A sum of squares for the transverse-field Ising model on an infinite chain with bonds up to third neighbours

Each site has a spin ½ with Pauli matrices X, Y, Z, and a string is a product of these. H is the sum of h over all shifts of the site numbers. Enclose the ground-state energy per site, e₀, for
  (a) h = 2Z₁Z₂ + 3Z₁Z₃ + 2Z₁Z₄ − 5X₁
  (b) h = 2Z₁Z₂ + Z₁Z₃ + 2Z₁Z₄ − X₁
  (c) h = −4Z₁Z₂ − 4Z₁Z₃ − 4Z₁Z₄ − X₁

Bounds are rounded outwards (lower ones down, upper ones up). Unless stated otherwise, percentages come from the rounded numbers as printed.

(a) Giving each term its own lowest eigenvalue, e₀ ≥ −12. The aim is to write the energy as a constant plus squares A†A, whose means cannot be negative. H is unchanged by shifts. Average the ground state over them, and write ≃ between operators that then have equal means. In A†A, two strings with real coefficients leave a cross term only if they commute, and a relative factor i reverses that. Take
  A₁ = 6 + 3Z₁Z₄ + 3Z₂Z₄ + Z₃Z₄ − 4X₄ − iY₂Z₄
    A₁†A₁ = 72 + 36Z₁Z₄ + 36Z₂Z₄ + 12Z₃Z₄ − 48X₄ + 18Z₁Z₂ + 6Z₁Z₃ + 6Z₂Z₃ − 6X₂ + 8Y₂Y₄ ≃ 72 + 36Z₁Z₄ + 42Z₁Z₃ + 36Z₁Z₂ − 54X₁ + 8Y₁Y₃
  A₂ = 9 − 10X₃ + 3iZ₁Y₃ + 2iZ₃Y₅
    A₂†A₂ = 194 − 180X₃ + 60Z₁Z₃ − 40Y₃Y₅ ≃ 194 − 180X₁ + 60Z₁Z₃ − 40Y₁Y₃
Let W = 5A₁†A₁ + A₂†A₂, and compare it with the energy term by term:
operator | coefficient in W | in 90h
Z₁Z₂ | 5·36 = 180 | 180
Z₁Z₃ | 5·42 + 60 = 270 | 270
Z₁Z₄ | 5·36 = 180 | 180
X₁ | 5·(−54) − 180 = −450 | −450
Y₁Y₃ | 5·8 − 40 = 0 | 0
1 | 5·72 + 194 = 554 | 0
So 90h ≃ W − 554. As ⟨W⟩ ≥ 0, e₀ ≥ −277/45 ≥ −6.1556.

For an upper bound, start from the state with X₁ = X₂ = 1, repeated every two sites. With c = cos θ and s = sin θ, U = exp(iθG/2) has U†PU = cP + i·sPG if P anticommutes with G. Apply U, with all its repeats, in turn for
  G = Z₂Y₃, c₁ = 40/41, s₁ = −9/41
  G = Y₁Z₄, c₂ = 40/41, s₂ = −9/41
Only products of the fixed strings have nonzero means in the starting state, so ⟨Z₁Z₂⟩ = ⟨Z₁Z₃⟩ = ⟨Z₂Z₄⟩ = ⟨Z₂Z₅⟩ = 0, ⟨Z₁Z₄⟩ = c₁s₂ = −360/1681, ⟨X₁⟩ = ⟨X₂⟩ = c₁c₂ = 1600/1681, ⟨Z₂Z₃⟩ = s₁c₂ = −360/1681. The terms of h and of its shift by 1 give e₀ ≤ [2·(−360/1681) − 5·(1600/1681) + 2·(−360/1681) − 5·(1600/1681)]/2 = −8720/1681 ≤ −5.1873.

Hence −6.1556 ≤ e₀ ≤ −5.1873, a gap of 19% of the trial energy's depth below the spectrum's mean (at 0). A ring of 12 sites gives −5.599 (uncertified). Of the unrounded lower bound's slack in that ring, in shares rounded to add up, the squares in turn hold 88%, 12%.

(b) Term by term, e₀ ≥ −6. Average as before. Take
  A₁ = 4 + 2Z₁Z₄ + 2Z₃Z₄ − X₄
    A₁² = 25 + 16Z₁Z₄ + 16Z₃Z₄ − 8X₄ + 8Z₁Z₃ ≃ 25 + 16Z₁Z₄ + 16Z₁Z₂ − 8X₁ + 8Z₁Z₃
Let W = A₁²:
operator | in W | in 8h
Z₁Z₂ | 16 | 16
Z₁Z₃ | 8 | 8
Z₁Z₄ | 16 | 16
X₁ | −8 | −8
1 | 25 | 0
So 8h ≃ W − 25. Thus e₀ ≥ −25/8 = −3.125.

For an upper bound, start from the uniform mixture with Z₁Z₂ = Z₂Z₃ = −1, repeated every two sites. Apply U, with all its repeats, in turn for
  G = Z₁Y₂, c₁ = 40/41, s₁ = 9/41
  G = Z₂Y₃, c₂ = 40/41, s₂ = 9/41
Then ⟨Z₁Z₂⟩ = ⟨Z₁Z₄⟩ = ⟨Z₂Z₃⟩ = ⟨Z₂Z₅⟩ = −c₁c₂ = −1600/1681, ⟨Z₁Z₃⟩ = c₂² = 1600/1681, ⟨X₁⟩ = c₁s₂ = 360/1681, ⟨Z₂Z₄⟩ = c₁² = 1600/1681, ⟨X₂⟩ = s₁c₂ = 360/1681. The terms of h and of its shift by 1 give e₀ ≤ [2·(−1600/1681) + 1600/1681 + 2·(−1600/1681) − 360/1681 + 2·(−1600/1681) + 1600/1681 + 2·(−1600/1681) − 360/1681]/2 = −5160/1681 ≤ −3.0696.

Hence −3.125 ≤ e₀ ≤ −3.0696, a gap of 1.8% of the trial energy's depth below the spectrum's mean (at 0). A ring of 12 sites gives −3.084.

(c) Term by term, e₀ ≥ −13. Average as before. Take
  A₁ = 4Z₁Z₂ − 8Z₂Z₄ + 4Z₂Z₅ + iZ₂Y₄
    A₁†A₁ = 97 − 64Z₁Z₄ + 32Z₁Z₅ − 64Z₄Z₅ − 16X₄ ≃ 97 − 64Z₁Z₄ + 32Z₁Z₅ − 64Z₁Z₂ − 16X₁
Let W = A₁†A₁:
operator | in W | in 16h
Z₁Z₂ | −64 | −64
Z₁Z₃ | 0 | −64
Z₁Z₄ | −64 | −64
X₁ | −16 | −16
Z₁Z₅ | 32 | 0
1 | 97 | 0
So 16h ≃ W − 97 − 64Z₁Z₃ − 32Z₁Z₅. As ⟨W⟩ ≥ 0 and no string's mean exceeds 1 in size, e₀ ≥ (−97 − 64 − 32)/16 = −193/16 = −12.0625.

For an upper bound, take the uniform mixture with Z₁Z₂ = Z₁Z₃ = 1, repeated every two sites. Only products of the fixed strings have nonzero means, so ⟨Z₁Z₄⟩ = ⟨Z₂Z₃⟩ = ⟨Z₂Z₄⟩ = ⟨Z₂Z₅⟩ = 1, ⟨X₁⟩ = ⟨X₂⟩ = 0. The terms of h and of its shift by 1 give e₀ ≤ [−4 − 4 − 4 − 4 − 4 − 4]/2 = −12.

Hence −12.0625 ≤ e₀ ≤ −12, a gap of 0.52% of the trial energy's depth below the spectrum's mean (at 0). A ring of 12 sites gives −12.021.